Weighted clusters for the transverse-field Ising ferromagnet on the bond-decorated PtS net, J = (−1, −1), h = 1.2

Spins 1/2 with Pauli matrices X, Y, Z sit on the infinite PtS net with an extra site on every bond. Its 3D cell has twelve sites (A1, A2, B1, B2, C1 to C8), and C3(0,1,0) is C3 shifted by (0,1,0) cells. Each cell's 16 bonds form two symmetry classes:
class 1, J₁ = −1: A1–C1, A1–C2, A1–C3(0,1,0), A1–C7, A2–C4, A2–C5, A2–C6, A2–C8 (making four-arm stars)
class 2, J₂ = −1: B1–C1, B1–C3, B1–C4, B1–C5(−1,0,0), B2–C2(0,0,−1), B2–C6(−1,0,0), B2–C7(0,−1,−1), B2–C8 (making four-arm stars)
H = Σ J ZᵢZⱼ − h Σ Xᵢ counts each bond once, with h = 1.2. Bound the ground-state energy per site, e.

Bounds are rounded outwards (lower ones down, upper ones up). Gaps and percentages come from the printed numbers.

Let z₁, z₂ be the means of ⟨ZZ⟩ over each class and x(A), x(B), x(C) those of ⟨X⟩ over each letter's sites. Then e = −(2/3)z₁ − (2/3)z₂ − 0.2 x(A) − 0.2 x(B) − 0.8 x(C). A site's X term anticommutes with its half of its bonds, of norm 2 at an A site, 2 at a B site and 1 at a C site. Their squares add, so e ≥ −(1/6)√(1.2² + 2²) − (1/6)√(1.2² + 2²) − (2/3)√(1.2² + 1²) ≥ −1.8189.

Any state bounds e from above. These repeat a unit along the given cell vectors, perhaps with commuting or disjoint gates on top, so that interval arithmetic can evaluate them on the infinite lattice.
optimized unit | repeated by | e ≤
twelve unentangled spins | (1,0,0) (0,1,0) (0,0,1) | −1.6233
twelve spins with 16 commuting gates exp(−iθSᶻSᶻ), one a bond, in local axes | (1,0,0) (0,1,0) (0,0,1) | −1.6291
one 13-site and one 11-site cluster | (1,1,0) (1,−1,0) (0,0,1) | −1.6279
one 15-site and one 9-site cluster joined by five 4-site and one 3-site gate | (1,0,0) (0,2,0) (0,0,1) | −1.6298

For Anderson's cluster bound, spread one cell's total couplings, −8 for z₁, −8 for z₂, −2.4 for x(A), −2.4 for x(B) and −9.6 for x(C), over the matching terms in a cluster, to make an operator W. Averaged over its symmetry copies, ⟨W⟩ = 12e in the ground state, so e ≥ λ/12 for its lowest eigenvalue λ. The weights can be tuned, and other terms added with weights that cancel over equivalent places, since neither changes that average. These are five of 49 clusters tried with tuned weights, each the best trade-off of bound and simplicity in its size range:
I, a class-2 bond with two of its four neighbours and one further site: B1, C1, C3, A1, A1(0,−1,0)
II, C1 with its two neighbours and four further sites: C1, A1, B1, C2, C3, C3(0,1,0), A1(0,−1,0)
III, A1 with its four neighbours and four further sites: A1, C1, C2, C7, C3(0,1,0), B1, B1(0,1,0), B2(0,0,1), B2(0,1,1)
IV, B1 with its four neighbours and six further sites: B1, C1, C3, C4, C5(−1,0,0), A1(0,−1,0), A1, A2, A2(−1,0,0), C8, C6(−1,0,0)
V, B1 with its four neighbours and eight further sites: B1, C1, C3, C4, C5(−1,0,0), A1, A2, A1(0,−1,0), A2(−1,0,0), C2, C8, C6(−1,0,0), C7(0,−1,0)

The table has certified lower bounds on e, with the number of free weights in brackets. The gap is from a row's best bound to the best trial state's energy, relative to that energy's magnitude, 1.6298.
cluster | sites | bonds by class | equal weights | tuned weights | added pair terms | added three-site terms | gap | seconds
I | 5 | 2+2 | −1.6596 | none free | none free | none free | 1.8% | <0.1
II | 7 | 4+2 | −1.6954 | −1.6436 (8) | −1.6411 (25) | −1.6406 (79) | 0.66% | 2
III | 9 | 4+4 | −1.6396 | none free | none free | none free | 0.60% | 0.1
IV | 11 | 6+4 | −1.6629 | −1.6352 (6) | −1.6342 (33) | −1.6341 (162) | 0.26% | 46
V | 13 | 8+4 | −1.6803 | −1.6339 (2) | −1.6336 (10) | not run | 0.23% | 9
On V, tuned weights close 92% of the gap from −1.6803 and added pair terms 0.59%.

Number the sites of IV from 1 to 11. Each row's terms share its weight evenly.
for | terms | equal weight | mean in a ground state of that W | tuned weight
z₁ | 2–7, 3–6 | −8/3 | 0.769 | −1.8
z₁ | 4–8, 5–9 | −8/3 | 0.801 | −4.5
z₁ | 8–10, 9–11 | −8/3 | 0.594 | −1.7
z₂ | 1–2, 1–3 | −4 | 0.804 | −3.2
z₂ | 1–4, 1–5 | −4 | 0.812 | −4.8
x(A) | 6, 7 | −1.2 | 0.525 | −0.5
x(A) | 8, 9 | −1.2 | 0.411 | −1.9
x(B) | 1 | −2.4 | 0.361 | −2.4
x(C) | 2, 3 | −3.2 | 0.502 | −3
x(C) | 4, 5 | −3.2 | 0.491 | −5.6
x(C) | 10, 11 | −3.2 | 0.798 | −1
Equal weights let x(C) be 0.491 on site 4 but 0.798 on the equivalent site 10. Tuning gives these two terms the weights −2.8 and −0.50, and both means become 0.575 in a mixture of the tuned W's lowest states. With these rounded weights, interval Cholesky factorization proves W ≥ −19.6225, so e ≥ −1.6353. The table's −1.6352 comes from a separate certificate, with the weights tuned to seven decimals.

That optimum still tells apart operators that the lattice makes equivalent. Added terms equalize the set below, the best of up to four tried, using one of the 27 further free weights.
added terms | mean beforehand | weight
Z₆Z₇ | 0.819 | 0.426
Z₈Z₉ | 0.789 | −0.426
The eleven earlier weights are now −1.328, −4.585, −2.087, −3.289, −4.711, 0, −2.4, −2.4, −2.804, −5.591, −1.205. With this rounding, W ≥ −19.6139, so e ≥ −1.6345, a gain of 0.0008. The table's −1.6342 comes from a separate certificate, with all 33 free weights tuned to seven decimals.

The best lower bound is the table's entry for V with added pair terms, whose certificate isn't printed. So −1.6336 ≤ e ≤ −1.6298, which is 0.0065 to 0.0103 below the unentangled state's −1.6233. Quantum Monte Carlo on 1728 sites at temperature 1/10 gives an uncertified −1.6300 ± 0.0003.
uncertified mean | optimum of cluster V | best trial state | difference × coefficient in e
z₁ | 0.7702 | 0.7788 | −0.0057
z₂ | 0.7628 | 0.7788 | −0.0107
x(A) | 0.4048 | 0.3674 | 0.0075
x(B) | 0.3805 | 0.3674 | 0.0026
x(C) | 0.5681 | 0.5555 | 0.0101
The last column adds up to 0.0038, which is cluster V's gap.

Retuning cluster IV, without added terms, at other values of h gives these bounds, beside some of its uncertified means:
h | e ≥ | x(A) | x(B) | x(C)
0.45 | −1.3755 | 0.12 | 0.12 | 0.22
0.7 | −1.4353 | 0.20 | 0.19 | 0.34
0.95 | −1.5213 | 0.29 | 0.28 | 0.46
1.45 | −1.7815 | 0.59 | 0.54 | 0.70
1.7 | −1.9622 | 0.75 | 0.70 | 0.81
2.2 | −2.3880 | 0.89 | 0.86 | 0.91
Used as a trial state at another h, the original ground state has energy e + (−(1/6)x(A) − (1/6)x(B) − (2/3)x(C))(h − 1.2), which can't be below that row's bound. Since e ≤ −1.6298, h = 1.45 gives (1/6)x(A) + (1/6)x(B) + (2/3)x(C) ≤ (−1.7815 + 1.6298)/(−0.25) ≤ 0.607 and h = 0.95 gives (1/6)x(A) + (1/6)x(B) + (2/3)x(C) ≥ (−1.5213 + 1.6298)/0.25 ≥ 0.434.